Heat-bath dynamics of a binary source with two bits of memory

A doubly infinite stationary sequence of bits continues with a 1 after 00, 01, 10 and 11 with probabilities 1/4, 3/4, 2/3 and 1/2. At rate 1 each site is redrawn given all the others. Bound the generator's gap Δ in equilibrium.

All bounds are rounded outwards (lower ones down, upper ones up), and net rates are rounded down. The percentage width comes from the printed bounds, as does the percentage after “at least”, which is rounded down.

Minus the generator is H = Σhᵢ, with projectors hᵢ = 1 − (conditional average over site i). In each context, with a dot for that site, the odds of 0:1 are
81:4 in 00·00
27:8 in 00·01 10·00
1:2 in 00·10 01·00
3:2 in 00·11 11·00
1:12 in 01·01 10·10
2:9 in 01·10
2:3 in 01·11 11·10
9:16 in 10·01
1:4 in 10·11 11·01
2:1 in 11·11

Path coupling gives Δ ≥ κ if a one-site difference between two copies always heals faster, by κ, than it spreads. It spreads to a neighbour at the difference of that neighbour's two flip rates. The worst contexts, one for each net rate:
context | healing rate | spreading rates at offsets −2,−1,1,2 | net
0100·0001 | 1 | 10/39, 316/455, 158/255, 72/175 | −0.982
0100·0011 | 1 | 10/39, 316/455, 316/455, 2/5 | −1.05
1000·0001 | 1 | 72/175, 158/255, 158/255, 72/175 | −1.07
1000·0011 | 1 | 72/175, 158/255, 316/455, 2/5 | −1.13
1100·0011 | 1 | 2/5, 316/455, 316/455, 2/5 | −541/455
So it fails.

H² is H plus anticommutators, and only nearby ones can be negative. They obey {hᵢ,hⱼ} ≥ −c(hᵢ + hⱼ), with c the largest canonical correlation below 1 between the two sites, given the rest. The leading cases at each distance, one for each nonzero value:
context | joint weights | c²
00··00 | [[81,4], [4,8]] | 632²/(85·12·85·12) = 24964/65025
00··01 | [[81,24], [4,48]] | 3792²/(105·52·85·72) = 49928/116025
00··11 | [[27,18], [8,12]] | 180²/(45·20·35·30) = 6/175
01··10 | [[1,12], [12,18]] | 126²/(13·30·13·30) = 441/4225
01··11 | [[1,4], [12,6]] | 42²/(5·18·13·10) = 49/325
10··01 | [[27,8], [8,96]] | 2528²/(35·104·35·104) = 99856/207025
11··11 | [[1,4], [4,2]] | 14²/(5·6·5·6) = 49/225
00·0·01 | [[729,216], [36,64]] | 38880²/(945·100·765·280) = 7776/104125
00·0·11 | [[81,54], [4,16]] | 1080²/(135·20·85·70) = 216/2975
01·0·01 | [[27,8], [54,96]] | 2160²/(35·150·81·104) = 48/455
01·0·11 | [[3,2], [6,24]] | 60²/(5·30·9·26) = 4/39
10·0·01 | [[243,72], [72,128]] | 25920²/(315·200·315·200) = 5184/30625
10·0·11 | [[27,18], [8,32]] | 720²/(45·40·35·50) = 144/875
11·0·11 | [[3,2], [2,8]] | 20²/(5·10·5·10) = 4/25
So c ≤ 316/455 and 72/175 at distances 1 and 2: H² ≥ (1 − 2Σc)H has coefficient −1.21 and fails.

The transfer matrix on 00, 01, 10, 11 is [[9,3,0,0], [0,0,3,9], [4,8,0,0], [0,0,6,6]]/12. From (x − 1)(48x³ − 12x² − 2x − 5) = 0 its top eigenvalue is 1, with left vector (8, 6, 6, 9) and right (1, 1, 1, 1). So P(000) = 6/29, P(001) = 2/29, P(010) = 3/58, P(011) = 9/58, P(100) = 2/29, P(101) = 4/29, P(110) = 9/58, P(111) = 9/58.

Upper bounds. A test function Σₓe^(ikx)uₓ gives Δ ≤ f/S, its Dirichlet form over its variance, per site. Below, [w] is 1 where the string w occurs and 0 elsewhere. For u = [000] at k = 0, f sums probability × rate × |change|² over one direction of each move that contributes: 00(1→0)00 1/174 × 81/85 × 9; 00(1→0)01 1/87 × 27/35 × 4; 00(1→0)10 3/116 × 1/3 × 1; 00(1→0)11 3/116 × 3/5 × 1; 10(1→0)00 1/87 × 27/35 × 4; 10(1→0)01 2/87 × 9/25 × 1; 01(1→0)00 3/116 × 1/3 × 1; 11(1→0)00 3/116 × 3/5 × 1. S is the Fourier sum of the covariances at all distances, and both come from unrounded values. The best few distinct bounds from each length of string, with k the best multiple of π/2 or π/3 for each u:
u | mean | covariance at distance 0, 1, … | k | S | f | Δ ≤
[0] | 14/29 | 210/841, 36/841, 43/1682 | 0 | 0.5267 | 0.1724 | 0.328
[00] | 8/29 | 168/841, 110/841, 133/1682 | 0 | 0.855 | 0.203 | 0.238
[11] | 9/29 | 180/841, 99/1682, −63/3364 | 2π/3 | 0.2061 | 0.1409 | 0.684
[000] | 6/29 | 138/841, 189/1682, 495/6728 | 0 | 0.757 | 0.177 | 0.234
[101] | 4/29 | 100/841, −16/841, 10/2523 | 2π/3 | 492/2987 | 0.1186 | 0.721
[0000] | 9/58 | 441/3364, 621/6728, 0.0632, 0.0414 | 0 | 0.6495 | 0.1630 | 0.251
Optimizing u on 3, 4, 5, 7, 9 sites (4, 8, 16, 64, 256 parameters, 0.4 s) gives Δ ≤ 0.210, 0.204, 0.203, 0.202, 0.201 at k = 0.

Lower bounds. Let εₘ be the least nonzero level of m consecutive terms with the worst fixed boundary. Terms more than 2 apart commute, so their products are ≥ 0, and ‖h‖ ≤ 1. Squaring the block and adding its translates, as Knabe did, then gives Δ ≥ (mεₘ − 2²)/(m − 2), which no length below makes positive. A semidefinite program also finds a γ for which H² − γH splits into positive m-term pieces and positive distant products, so Δ ≥ γ.
m | largest matrix | εₘ ≥ | that boundary | unknowns in the program | γ | seconds
3 | 8 | 0.2981 | 00…00 | 96 | 0.140 | 0.06
4 | 16 | 0.2605 | 00…00 | 448 | 0.168 | 0.1
5 | 32 | 0.2354 | 00…00 | 1920 | 0.179 | 2
6 | 64 | 0.2210 | 00…00 | 7936 | 0.188 | 106
7 | 128 | 0.2125 | 00…00 | – | not run | 0.1
8 | 256 | 0.2072 | 00…00 | – | not run | 0.7

So 0.188 ≤ Δ ≤ 0.201, a width of 6.5% of the upper bound. The level ε₈ exceeds Δ by at least 3.0%.